Barta bounds for the 3pπ level of FO¹⁶⁺ at R = 1.2

An electron in ℝ³ has H = −½Δ − 9/r_A − 8/r_B in atomic units, with A and B fixed 1.2 apart. With ξ = (r_A+r_B)/1.2 and η = (r_B−r_A)/1.2, 3pπ is ρe^(iφ)f(ξ)g(η), in cylindrical ρ and φ, where f has one node and g has no node. We enclose its energy E without any integral.

Bounds are rounded outwards (lower ones down, upper ones up). Gaps come from the printed bounds.

For E = −(25/18)p², 2r_Ar_B(H−E) acts on fg as the sum of
X = −(ξ²−1)∂² − 4ξ∂ + p²(ξ²−1) − 20.4ξ and Y = −(1−η²)∂² + 4η∂ + p²(1−η²) − 1.2η.
X's second eigenvalue α and Y's lowest β grow with p and cancel at 3pπ, so α + β ≥ 0 at some p proves E ≥ −(25/18)p². Barta's inequality, applied between the nodes, keeps them within the ranges of Xf/f and Yg/g for trial functions with the right numbers of nodes. These ratios have poles unless Xf and Yg vanish at the nodes.

From below, take p = 2.615, t = (ξ−1)/(ξ+1) in [0,1), and f = (ξ+1)^(1.901) e^(−2.615ξ)h(t). Then Xf/f has the term (5.23×3.901 − 20.4)ξ ≥ 0.00223, and the rest is −13.7442 − 5.5148t − [t(1−t)²h″ + (2 − 8.658t − 3.802t²)h′]/h. Put h = (t−0.2147)exp(∫v dt) with v = ℓ + (t−0.2147)(−0.016), where ℓ ≈ 0.1289 has the least degree that makes Xf vanish at 0.2147. That makes the rest
−4.6935 − 0.0445t + 0.0500t² − 0.0391t³ + 0.0047t⁴ − 0.0003t⁵,
which runs from −4.6935 at t = 0 to −4.7226 at 1. Adding the ξ term's 0.00223, α ≥ −4.721.
Put g = exp(∫v dη) with v = 0.46 + 1.373η. Then Yg/g = 6.8382 − 1.2η − 6.8382η² − (1−η²)(1.5846 + 1.2632η + 1.8851η²) + 4η(0.46 + 1.373η)
= 5.2536 − 0.6232η − 1.6468η² + 1.2632η³ + 1.8851η⁴,
whose turning and end values are 4.8520 at η = −1, 4.7961 at −0.89, 5.3074 at −0.17, 4.7953 at 0.55 and 6.1320 at 1. So β ≥ 4.795, α + β ≥ 0.074, and E ≥ −(25/18)(2.615)² ≥ −9.50. Here and below, coefficients are shown rounded, but each step and value uses the exact ones.

From above, take p = 2.57, and f = (ξ+1)^(1.96) e^(−2.57ξ)h(t). Then Xf/f has the term (5.14×3.96 − 20.4)ξ ≤ −0.0456, and the rest is −13.9944 − 5.8016t − [t(1−t)²h″ + (2 − 8.36t − 3.92t²)h′]/h. Put h = (t−0.221)exp(∫v dt) with v = ℓ + (t−0.221)(−0.02), where ℓ ≈ 0.1455 has the least degree that makes Xf vanish at 0.221. That makes the rest
−5.2444 − 0.0335t + 0.0603t² − 0.0533t³ + 0.0068t⁴ − 0.0004t⁵,
which runs from −5.2444 at t = 0 to −5.2644 at 1. Adding the ξ term's −0.0456, α ≤ −5.289.
Put g = exp(∫v dη) with v = 0.82 + 0.78η. Then Yg/g = 6.6049 − 1.2η − 6.6049η² − (1−η²)(1.4524 + 1.2792η + 0.6084η²) + 4η(0.82 + 0.78η)
= 5.1525 + 0.8008η − 2.6409η² + 1.2792η³ + 0.6084η⁴,
whose turning and end values are 1.0400 at η = −1, 5.2192 at 0.18, 4.9997 at 0.74 and 5.2000 at 1. So β ≤ 5.220, α + β ≤ −0.069, and E ≤ −(25/18)(2.57)² ≤ −9.17.

At p = 2.615, α's floor −4.721 becomes −9.01 with the node 0.2147 at 0.2047, −5.87 with the node 0.2147 at 0.2247 and −4.708 without the coefficient −0.016. At p = 2.615, β's floor 4.795 becomes 4.08 without the coefficient 0.46 and −0.64 without the coefficient 1.373. A floor can rise here because the certificate's numbers were rounded. Without (ξ+1)^(1.901), Xf/f would fall like −9.94ξ and give no bound.

Tuning p, the nodes and the polynomials in the two exponents, of the listed degrees in t and η, gives these bounds on E. It starts from a fit to the finite-difference results below. The slack is how far the floors lie under α and β at the true p.
degrees | lower | upper | gap/(−E) | slack under α, β | time
1, 0 | −13.1 | −8.6 | 48% | 0.008, 6 | 60 ms
1, 1 | −12.3 | −9.0 | 35% | 0.008, 5 | 80 ms
2, 2 | −9.46 | −9.21 | 2.7% | 0.0008, 0.3 | 0.1 s
2, 3 | −9.386 | −9.306 | 0.86% | 0.0008, 0.09 | 0.1 s
3, 4 | −9.368 | −9.332 | 0.39% | 2×10⁻⁶, 0.04 | 0.1 s
4, 6 | −9.3512 | −9.3471 | 0.044% | <10⁻⁶, 0.005 | 0.1 s
5, 8 | −9.34935 | −9.34893 | 0.0045% | <10⁻⁶, 0.0005 | 0.2 s

Finite differences, uncertified, give E ≈ −9.34915 and α = −β ≈ −4.985, with f vanishing at t ≈ 0.218. At degree 2, the best Yg/g touches its floor at −0.89 (weight 0.14) and 0.55 (weight 0.86), the weights being the Lagrange multipliers of the search for the highest floor. As a distribution these have ⟨η⟩ = 0.35 and ⟨η²⟩ = 0.37, against the true 0.24 and 0.30.